The lowest ³Pᵉ level of Li⁺, with all forces screened at κ = 0.4

Two electrons move in continuous space around a fixed nucleus of charge 3. In atomic units,
H = p₁²/2 + p₂²/2 − 3exp(−0.4r₁)/r₁ − 3exp(−0.4r₂)/r₂ + exp(−0.4r₁₂)/r₁₂.
The ³Pᵉ sector has L = 1, even parity and antisymmetry in the positions of 1 and 2. It has no s orbitals, so its continuum starts at E∞, the screened 2p energy of Li²⁺. Enclose its lowest level E₁, relative to the binding energy B₁ = E∞ − E₁, taking the bound on E₂ from a homotopy.

Bounds and the final range are rounded outwards (lower ends down, upper ends up). Gaps and shortfalls come from the printed numbers, unless stated otherwise.

The start. Dropping exp(−0.4r₁₂)/r₁₂ leaves H(0), two electrons in −3exp(−0.4r)/r. Counting nodes in interval arithmetic gives −0.2578432889 ≤ E∞ ≤ −0.2578432888. Every other orbital with l ≥ 1 lies above −0.0040, and twice that exceeds E∞, so below E∞ one electron stays in 2p. Screening raises a level by between 0 and 1.2:
orbital | Coulomb | screened ≥ | Coulomb + 1.2
2p | −1.1250 | −0.2579 | 0.0750
There is no 3p level below −0.004.
Adding E∞, the lowest ³Pᵉ levels of H(0) are at least −0.5158 (2p²) and −0.2619 (all the rest).

The homotopy. H(t) = H(0) + t exp(−0.4r₁₂)/r₁₂ increases with t, so E₂ ≥ −0.2619, which is H(0)'s bound, holds at t = 1 too, with no intermediate step.

Temple and Lehmann. Take the bound on E₂ as ρ = −0.2619. No level lies between E₁ and ρ, so (H − E₁)(H + 0.2619) ≥ 0. Any ψ with ⟨H⟩ < −0.2619 and variance σ² then gives E₁ ≥ ⟨H⟩ − σ²/(−0.2619 − ⟨H⟩). Temple's bound uses the lowest Rayleigh–Ritz function, and Lehmann's the function that maximizes the right-hand side, among
ψ = AP(Ω) exp(−1.5r₁ − 0.92r₂) + AP(Ω − 2) exp(−3.3r₁ − 3.3r₂) − (1 ↔ 2),
where wⱼ = xⱼ + iyⱼ, A = w₁z₂ − z₁w₂, and each P(n) is any polynomial of degree n in r₁, r₂, r₁₂ (absent for n < 0). The table gives the Ritz upper bound, that function's variance, the two lower bounds, and the gap from Lehmann to Ritz.
Ω | terms | Ritz | σ² | Temple | Lehmann | gap/B₁ | seconds
0 | 1 | −0.359 | 0.0174 | −0.54 | −0.54 | 1.6 | 0.03
1 | 4 | −0.36738 | 0.008084 | −0.445 | −0.425 | 0.51 | 0.05
2 | 11 | −0.37117 | 6.22e-4 | −0.3769 | −0.3742 | 0.027 | 0.2
3 | 23 | −0.37137 | 1.59e-4 | −0.3729 | −0.37203 | 0.0058 | 0.3
4 | 42 | −0.371403 | 1.60e-5 | −0.37155 | −0.371469 | 5.8e-4 | 0.6
5 | 69 | −0.37140596 | 2.31e-6 | −0.371428 | −0.3714145 | 7.5e-5 | 1
6 | 106 | −0.37140618 | 2.01e-7 | −0.3714081 | −0.37140690 | 6.3e-6 | 2
7 | 154 | −0.371406195 | 2.04e-8 | −0.37140639 | −0.371406264 | 6.1e-7 | 4
Interval arithmetic certifies −0.371406264 ≤ E₁ ≤ −0.371406195, and the upper bound gives the scale B₁ ≈ 0.1136.

A certificate of 8 terms:
ψ = (1 − 0.18r₂ − 0.18r₁ + 0.11r₁₂ + 0.03r₂² + 0.054r₁² + 0.022r₁r₁₂ − 0.013r₁₂²) A exp(−1.5r₁ − 0.92r₂) − (1 ↔ 2)
has ⟨H⟩ ≈ −0.37098 and σ² ≈ 4.56e-4. Subtracting 4.56e-4/0.10908 gives E₁ ≥ −0.3752, which is 0.033 B₁ short of the upper bound. Refitting without each term in turn, with unrounded coefficients, multiplies the shortfall by 62, 2.5, 7.8, 7.0, 2.1, 5.7, 2.4, 3.7.

Where the slack in E₁ is. By quadrature, each range of the larger distance holds these shares of the Ritz function's probability and variance:
max(r₁, r₂) | probability at Ω = 6 | σ² at Ω = 2 | σ² at Ω = 6
below 0.7 | < 0.1% | 17.3% | 28.3%
0.7 to 2 | 18.6% | 51.0% | 45.4%
2 to 4 | 61.3% | 15.6% | 15.4%
4 to 9 | 19.9% | 15.4% | 8.0%
above 9 | 0.2% | 0.7% | 2.9%

What follows. One unit of energy is about 27.211 eV, and the approximate values come from the lower ends. The last 2 columns show how far each lower bound falls short of the best upper one, divided by that level's scale.
k | Bₖ | ≈ Bₖ in eV | H(0) | Lehmann
1 | 0.113562906 to 0.113562976 | 3.09 | 1.3 | 6.1e-7
Any second ³Pᵉ level is bound by at most 0.0041.